From D towards DQG, one inequality at a time: quartet Mg₂⁻ at 5.4 Å, (5e, 8o)

The bond is stretched from 2.70 to 5.4 Å. H is the Coulomb Hamiltonian of 5 electrons in the 8 natural orbitals of a ⁴Au CASSCF/cc-pVDZ solution, with 10 inner orbitals (3 ag, 1 b₂g, 1 b₃g, 3 b₁u, 1 b₂u, 1 b₃u) kept full. This finite model is defined by its integrals in double precision, and its lower bounds say nothing about the continuum.

Orbitals (D2h labels; main atomic weights):
1 (ag): σ; Mg 3s 100%
2 (b₁u): σ*; Mg 3s 100%
3 (b₂u), 4 (b₃u): π; Mg 3p 96%
5 (b₂g), 6 (b₃g): π*; Mg 3p 98%
7 (ag): σ; Mg 3p 96%
8 (b₁u): σ*; Mg 3p 97%

The determinant Φ with occupations |21110000⟩ and unpaired spins up lies at −399.0737 hartree. E is H's lowest quartet eigenvalue, in millihartree (mEh) from there, and −E will be called the correlation energy. Starting from the D lower bound, how much does each short violated inequality of type Q or G buy?

Energy bounds are rounded outwards (lower ones down, upper ones up). The gaps and percentages that follow come from the printed numbers.

⟨H⟩ is linear in the one- and two-electron density matrices (the moments), so its minimum under conditions that every state obeys is a lower bound, here certified in interval arithmetic. The minimizing moments are called the optimum. With annihilators a, occupations n = a†a and their total N, ⟨B†B⟩ ≥ 0 for any linear combination B of monomials aa (D), a†a† (Q) or a†a (G). With S_z = S = 3/2, the sum rules are ⟨X(N↑ − 4)⟩ = ⟨X(N↓ − 1)⟩ = ⟨XS₊⟩ = 0 for X = 1 or a†a.

Full CI (72 ⁴Au functions) gives a state Ψ with the leading weights |21110000⟩ 0.428, |12101000⟩ 0.205, |12010100⟩ 0.205, |21001100⟩ 0.095, |10121000⟩ 0.0072, |10210100⟩ 0.0072 and occupations 1.492, 1.375, 0.694, 0.694, 0.345, 0.345, 0.030, 0.024. With such a weight, Φ may lie well above the Hartree–Fock determinant, which would make relative gaps look smaller. Another quartet lies only about 0.56 mEh higher, so an optimum may resemble a mixture of states more than Ψ. Ψ proves E ≤ −96.88 and is numerically exact, so a lower bound's gap to that is its own slack. D gives E ≥ −868.7, a gap of 797% of the correlation energy, and DQG gives E ≥ −103.61 (6.9%, in 0.2 s). Each step below finds a few monomials that expose a violation in the last optimum, imposes the condition on all their combinations (a small block of its matrix), and minimizes again. Progress is given as a share of the way from D to DQG. Moments are uncertified, and those of the D optimum include the occupations 2.423, 2.453, 0.003, 0.003, 0.003, 0.003, 0.071, 0.040.

Step 1. The optimum violates G on orbitals 1 [σ] and 2 [σ*]. For B = a†₂↑a₁↑, B†B = n₁↑(1−n₂↑) = n₁↑ − n₁↑n₂↑ has the mean 0.036 in Ψ, but −3.787 in that optimum. Then E ≥ −652.8, up by 215.9, and 28% of the way.

Step 2. The optimum violates G on orbitals 1 [σ], 2 [σ*], 7 [σ] and 8 [σ*]. Take B₁ = a†₂↑a₇↑ and B₂ = a†₁↑a₈↑.
rounded mean of | Ψ | after step 1
B₁†B₁ = (1−n₂↑)n₇↑ = n₇↑ − n₂↑n₇↑ | 0.008 | −0.116
B₂†B₂ = (1−n₁↑)n₈↑ = n₈↑ − n₁↑n₈↑ | 0.005 | −0.259
B₁†B₂ = a†₇↑a₂↑a†₁↑a₈↑ = −a†₁↑a†₇↑a₈↑a₂↑ | 0.006 | 1.311
The last column's −0.259 for B₂ is already impossible, and the cross term makes it worse. For B = B₁ − B₂, ⟨B†B⟩ = −0.116 − 0.259 − 2×1.311 = −2.997, against 0.001 in Ψ. Then E ≥ −624.2, up by 28.6, and 32% of the way.

Step 3. The optimum violates G on orbitals 1 [σ] and 3 [π]. For B = a†₁↑a₃↑, B†B = (1−n₁↑)n₃↑ = n₃↑ − n₁↑n₃↑ has the mean 0.025 in Ψ, but −0.854 in that optimum. Then E ≥ −624.0, up by 0.2, and 32% of the way.

Step 4. The optimum violates G on orbitals 1 [σ] and 4 [π]. For B = a†₁↑a₄↑, B†B = (1−n₁↑)n₄↑ = n₄↑ − n₁↑n₄↑ has the mean 0.025 in Ψ, but −1.699 in that optimum. Then E ≥ −603.1, up by 20.9, and 35% of the way.

Step 5. The optimum violates G on orbitals 1 [σ], 2 [σ*], 3 [π] and 6 [π*]. Take B₁ = a†₂↑a₆↑ and B₂ = a†₁↑a₃↑.
rounded mean of | Ψ | after step 4
B₁†B₁ = (1−n₂↑)n₆↑ = n₆↑ − n₂↑n₆↑ | 0.019 | 0.104
B₂†B₂ = (1−n₁↑)n₃↑ = n₃↑ − n₁↑n₃↑ | 0.025 | 0.000
B₁†B₂ = a†₆↑a₂↑a†₁↑a₃↑ = −a†₁↑a†₆↑a₃↑a₂↑ | 0.010 | −0.785
In the last column B₂ has a mean square of about zero, which by Cauchy–Schwarz leaves no room for such a cross term. For B = B₁ + B₂, ⟨B†B⟩ = 0.104 + 0.000 − 2×0.785 = −1.466, against 0.064 in Ψ. Then E ≥ −603.0, up by 0.1, and 35% of the way.

Step 6. The optimum violates G on orbitals 1 [σ], 2 [σ*], 4 [π] and 5 [π*]. Take B₁ = a†₂↑a₅↑ and B₂ = a†₁↑a₄↑.
rounded mean of | Ψ | after step 5
B₁†B₁ = (1−n₂↑)n₅↑ = n₅↑ − n₂↑n₅↑ | 0.019 | 0.206
B₂†B₂ = (1−n₁↑)n₄↑ = n₄↑ − n₁↑n₄↑ | 0.025 | 0.000
B₁†B₂ = a†₅↑a₂↑a†₁↑a₄↑ = −a†₁↑a†₅↑a₄↑a₂↑ | 0.010 | −1.568
In the last column B₂ has a mean square of about zero, which by Cauchy–Schwarz leaves no room for such a cross term. For B = B₁ + B₂, ⟨B†B⟩ = 0.206 + 0.000 − 2×1.568 = −2.930, against 0.064 in Ψ. Then E ≥ −511.7, up by 91.3, and 47% of the way.

Step 7. The optimum violates G on orbitals 7 [σ] and 8 [σ*]. For B = a†₇↑a₈↑, B†B = (1−n₇↑)n₈↑ = n₈↑ − n₇↑n₈↑ has the mean 0.012 in Ψ, but −1.225 in that optimum. Then E ≥ −499.0, up by 12.7, and 48% of the way.

Step 8. The optimum violates G on orbitals 1 [σ], 2 [σ*] and 7 [σ]. Take B₁ = a†₇↑a₂↑ and B₂ = a†₁↑a₂↑.
rounded mean of | Ψ | after step 7
B₁†B₁ = n₂↑(1−n₇↑) = n₂↑ − n₂↑n₇↑ | 0.956 | 0.008
B₂†B₂ = (1−n₁↑)n₂↑ = n₂↑ − n₁↑n₂↑ | 0.031 | −0.153
B₁†B₂ = −n₂↑a†₁↑a₇↑ | −0.011 | 0.857
The last column's −0.153 for B₂ is already impossible, and the cross term makes it worse. For B = B₁ − B₂, ⟨B†B⟩ = 0.008 − 0.153 − 2×0.857 = −1.859, against 1.009 in Ψ. Then E ≥ −485.0, up by 14.0, and 50% of the way.

Step 9. The optimum violates G on orbitals 1 [σ] and 2 [σ*]. Take B₁ = a†₁↓a₂↓ and B₂ = a†₂↑a₁↑.
rounded mean of | Ψ | after step 8
B₁†B₁ = (1−n₁↓)n₂↓ = n₂↓ − n₁↓n₂↓ | 0.411 | 0.476
B₂†B₂ = n₁↑(1−n₂↑) = n₁↑ − n₁↑n₂↑ | 0.036 | 0.000
B₁†B₂ = a†₂↓a₁↓a†₂↑a₁↑ = a†₂↑a†₂↓a₁↓a₁↑ | 0.000 | −0.620
In the last column B₂ has a mean square of about zero, which by Cauchy–Schwarz leaves no room for such a cross term. For B = B₁ + B₂, ⟨B†B⟩ = 0.476 + 0.000 − 2×0.620 = −0.764, against 0.447 in Ψ. Then E ≥ −449.4, up by 35.6, and 55% of the way.

Step 10. The optimum violates Q on orbitals 1 [σ], 2 [σ*], 7 [σ] and 8 [σ*]. Take B₁ = a†₁↑a†₇↑ and B₂ = a†₂↑a†₈↑.
rounded mean of | Ψ | after step 9
B₁†B₁ = (1−n₁↑)(1−n₇↑) = 1 − n₁↑ − n₇↑ + n₁↑n₇↑ | 0.024 | 0.158
B₂†B₂ = (1−n₂↑)(1−n₈↑) = 1 − n₂↑ − n₈↑ + n₂↑n₈↑ | 0.029 | −0.023
B₁†B₂ = a₇↑a₁↑a†₂↑a†₈↑ = a†₂↑a†₈↑a₇↑a₁↑ | −0.006 | −0.485
The last column's −0.023 for B₂ is already impossible, and the cross term makes it worse. For B = B₁ + B₂, ⟨B†B⟩ = 0.158 − 0.023 − 2×0.485 = −0.835, against 0.041 in Ψ. Then E ≥ −437.5, up by 11.9, and 56% of the way.

Some later steps, taken in the same way:
step | type | the block's lowest eigenvalue | E ≥ | of the way | gap over −E
15 | G | −0.20 | −429.2 | 57% | 343%
20 | Q | −0.20 | −426.4 | 58% | 340%
30 | G | −0.19 | −392.9 | 62% | 306%
40 | G | −0.13 | −377.5 | 64% | 290%

At step 10, withdrawing the block of step 1, 2, 3, 4, 5, 6, 7, 8, 9 or 10 would cost under 0.1, 45.1, under 0.1, under 0.1, 96.7, 96.7, under 0.1, 0.6, 36.2 or 11.9 mEh. After step 40, the whole matrices still have an eigenvalue of −0.20 in Q and −1.4 in G.